Lower bounds from smaller clusters, for charges (+3, −1, −1, −1, −1) of masses (2, 2, 2, 1, 1)

Five point charges move in continuous three-dimensional space, with H = Σ pᵢ²/2mᵢ + Σᵢ<ⱼ qᵢqⱼ/rᵢⱼ and ħ = 1. Particles 1 to 5 have charges +3, −1, −1, −1, −1 and masses 2, 2, 2, 1, 1. E is the bottom of the spectrum, at zero total momentum, with identical particles symmetric in space. Labels such as 12 name groups of particles. Bound E by splitting H.

Bounds are rounded outwards (lower ones down, upper ones up). Gaps, and percentages of them, come from the printed numbers.

If H is split into pieces, E is at least the sum of their ground energies. An attraction −g/r with kinetic energy νk²/2, where the momentum k is conjugate to the separation, has the ground energy −g²/(2ν). An isolated pair has ν = 1/mᵢ + 1/mⱼ:
attracting pairs | g | ν | energy alone
12, 13 | 3 | 1 | −4.5
14, 15 | 3 | 1.5 | −3

Drop the repulsions (23, 24, 25, 34, 35, 45) and divide each particle's kinetic energy equally among its attractions. Rounded down, the pairs get ν₁₂ = ν₁₃ = 0.625; ν₁₄ = ν₁₅ = 1.125, so E ≥ −½[2 × 9/0.625 + 2 × 9/1.125] = −22.400. Better, particle 1 gives 0.5 to 12 and 0.5 to 13. Then ν₁₂ = ν₁₃ = 0.75; ν₁₄ = ν₁₅ = 1, and E ≥ −½[2 × 9/0.75 + 2 × 9/1] = −21.000.

At zero total momentum p₁ can be eliminated, and any combination Σcₙpₙ with cⱼ − cᵢ = 1 (and c₁ = 0) is conjugate to the separation of i and j. A semidefinite program picks
k₁₂ = p₂ + 0.255p₃ + 0.275p₄ + 0.275p₅, ν₁₂ = 0.898
k₁₃ = 0.255p₂ + p₃ + 0.275p₄ + 0.275p₅, ν₁₃ = 0.898
k₁₄ = 0.124p₂ + 0.124p₃ + p₄ + 0.136p₅, ν₁₄ = 1.336
k₁₅ = 0.124p₂ + 0.124p₃ + 0.136p₄ + p₅, ν₁₅ = 1.336
To three decimals, Σνk² is 0.997p₂² + 0.997p₃² + 1.497p₄² + 1.497p₅² + 0.998p₂·p₃ + 0.996p₂·p₄ + 0.996p₂·p₅ + 0.996p₃·p₄ + 0.996p₃·p₅ + 0.998p₄·p₅, and twice the kinetic energy is p₂² + p₃² + 1.5p₄² + 1.5p₅² + p₂·p₃ + p₂·p₄ + p₂·p₅ + p₃·p₄ + p₃·p₅ + p₄·p₅. Unrounded, the latter minus the former is positive semidefinite. So E ≥ −½[2 × 9/0.898 + 2 × 9/1.336] ≥ −16.759.

A triple can also keep part of a repulsion. Each takes a positive part of the kinetic form, which fixes its three ν (rounded here, with their shares of the isolated values; the rest of each is spent in triples that lack that pair). Its energy is at least inf (hφ)/φ for its Hamiltonian h and any φ > 0 (Barta). Here log φ is a polynomial of 255 terms in compactified distances, and Bernstein expansions verify the infimum. With optimized shares:
123: potential −1.35/r₁₂ − 1.35/r₁₃ + 1/r₂₃, with ν₁₂ = 0.4225 (42%), ν₁₃ = 0.4225 (42%), ν₂₃ = 0.2371 (24%). Its pair 12 alone would have −2.157, and the triple is above −2.7543.
124 (and likewise 125, 134, 135): potential −0.825/r₁₂ − 1.035/r₁₄ + 1/r₂₄, with ν₁₂ = 0.2790 (28%), ν₁₄ = 0.4402 (29%), ν₂₄ = 0.2393 (16%). Its pair 12 alone would have −1.220, and the triple is above −1.2579.
145: potential −0.93/r₁₄ − 0.93/r₁₅ + 1/r₄₅, with ν₁₄ = 0.5603 (37%), ν₁₅ = 0.5603 (37%), ν₄₅ = 0.5912 (30%). Its pair 14 alone would have −0.7718, and the triple is above −0.7835.
So E ≥ −2.7543 − 4 × 1.2579 − 0.7835 ≥ −8.570.

From above, 300 correlated Gaussians give E ≤ −8.142, in ball arithmetic. Relative to that energy:
pieces | E ≥ | gap | seconds
pairs, equal shares | −22.400 | 175% | –
pairs, tuned shares | −21.000 | 158% | –
pairs, mixed momenta | −16.759 | 106% | 0.03
triples | −8.570 | 5.3% | 60
Thus −8.570 ≤ E ≤ −8.142, from the row for triples. Triples close 95% of the gap that pairs leave.

The rest is uncertified. The triples' own trial energies add up to −8.509, so up to about 14% of their gap comes from bounding them, and the rest from the splitting. With the repulsions dropped, the best triples would give about −16.6. In the Gaussian state the repulsion is 1.70 (23), 2.97 (24, 25, 34, 35) and 0.409 (45), or 59% of the pairs' gap of 8.617. Each triple's mean in that state exceeds its bound. The last column is the loss, relative to |E|, of the best splitting without that triple and its copies.
triple | mean | excess, over all copies | loss without it
123 | −2.6738 | 0.0805 | 23%
124 (×4) | −1.1881 | 0.2792 | 57%
145 | −0.7168 | 0.0667 | 7.1%

The relaxations' optimal ⟨1/r⟩, beside the Gaussian state's:
pairs | coupling | pairs' optimum | triples' optimum | Gaussians
12, 13 | −3 | 3.34 | 2.6 | 2.67
14, 15 | −3 | 2.25 | 1.0 | 0.891
23 | +1 | dropped | 1.5 | 1.70
24, 25, 34, 35 | +1 | dropped | 0.69 | 0.743
45 | +1 | dropped | 0.35 | 0.409